Two strictly correlated electrons in a dome-shaped cloud with a dome-shaped core

In continuous three-dimensional space, two electrons have a density ρ that is the sum of a part ∝ √(1 − r²/4) for r < 2, holding 1.5, and a part ∝ (1 − r²/36)³ for r < 6, holding 0.5. Pairs at distance d repel with w = 1/d. V is the least mean repulsion of any plan, a joint distribution of the two positions with density ρ.

Bounds on the repulsion are rounded outwards (lower ones down, upper ones up). Gaps come from the printed numbers.

The distance is at most r₁ + r₂, with equality on opposite sides of the centre. Its mean is therefore at most ∫rρ ≈ 1.5·1.358 + 0.5·(189/64) ≈ 3.514, and as w is falling and convex, V ≥ w(∫rρ) ≥ 0.284. Placing the second electron at −r₁ gives V ≤ ∫ρ/(4r) ≤ 0.370. Convexity also makes it best to match small radii with large ones, since swapping partners brings two distances closer together whenever one pair has both larger radii. With N(r) the mean number within r, the optimal plan has N(r₁) = t and N(r₂) = 2 − t, for t uniform in (0, 1). The two radii meet at r = 1.56.

To bound its energy, cut t into K equal slices. Since w is convex, a pair's mean repulsion in a slice is at least w at its mean distance (Jensen), and at most the chord of w there, drawn across all distances that the positions' ranges allow (w at the least, if they are unbounded). For K = 5, with the chords from unrounded radii:
t | inner radius | outer radius | mean distance | repulsion ≥ | ≤
0 to 0.2 | 0 to 0.860 | 3.25 to 6.00 | 0.640 + 3.99 | 0.2159 | 0.2457
0.2 to 0.4 | 0.860 to 1.10 | 2.01 to 3.25 | 0.9871 + 2.658 | 0.2743 | 0.2865
0.4 to 0.6 | 1.10 to 1.27 | 1.82 to 2.01 | 1.189 + 1.895 | 0.3242 | 0.3254
0.6 to 0.8 | 1.27 to 1.42 | 1.68 to 1.82 | 1.3496 + 1.7491 | 0.3227 | 0.3234
0.8 to 1 | 1.42 to 1.56 | 1.56 to 1.68 | 1.49 + 1.62 | 0.3215 | 0.3222

Averaging over the slices, with the last upper bound standing for V in gap/V:
K | V ≥ | V ≤ | gap/V | time
1 | 0.284 | 0.477 | 66% | <0.01 s
2 | 0.288 | 0.353 | 22% | <0.01 s
5 | 0.29172 | 0.30064 | 3.1% | 0.01 s
20 | 0.29230 | 0.29296 | 0.23% | 0.04 s
100 | 0.292347 | 0.292386 | 0.013% | 0.2 s
500 | 0.29234988 | 0.29235244 | 0.00088% | 1 s

The dual certificate is the Kantorovich potential u, with u′(r) = w′(r + f), where f is the partner's radius, and u(∞) = 0. Then u(r₁) + u(r₂) − w(d) is greatest on the plan, where it equals 0.522, so V = ∫ρu − 0.522. Uncertified values:
r | N(r) | f | w(r + f) | u(r) | u(f)
0.31 | 0.010 | 4.98 | 0.189 | 0.512 | 0.199
0.54 | 0.051 | 4.32 | 0.206 | 0.503 | 0.224
0.78 | 0.151 | 3.55 | 0.231 | 0.492 | 0.261
0.99 | 0.299 | 2.676 | 0.273 | 0.479 | 0.316
1.1 | 0.402 | 2.00 | 0.323 | 0.469 | 0.376
1.3 | 0.633 | 1.793 | 0.323 | 0.448 | 0.397
1.4 | 0.769 | 1.704 | 0.322 | 0.438 | 0.406
1.5 | 0.915 | 1.611 | 0.321 | 0.427 | 0.416
1.6 | 1.068 | 1.511 | 0.321 | 0.417 | 0.426
1.7 | 1.225 | 1.405 | 0.322 | 0.407 | 0.437
2 | 1.599 | 1.10 | 0.323 | 0.375 | 0.469
3.6 | 1.857 | 0.766 | 0.229 | 0.258 | 0.493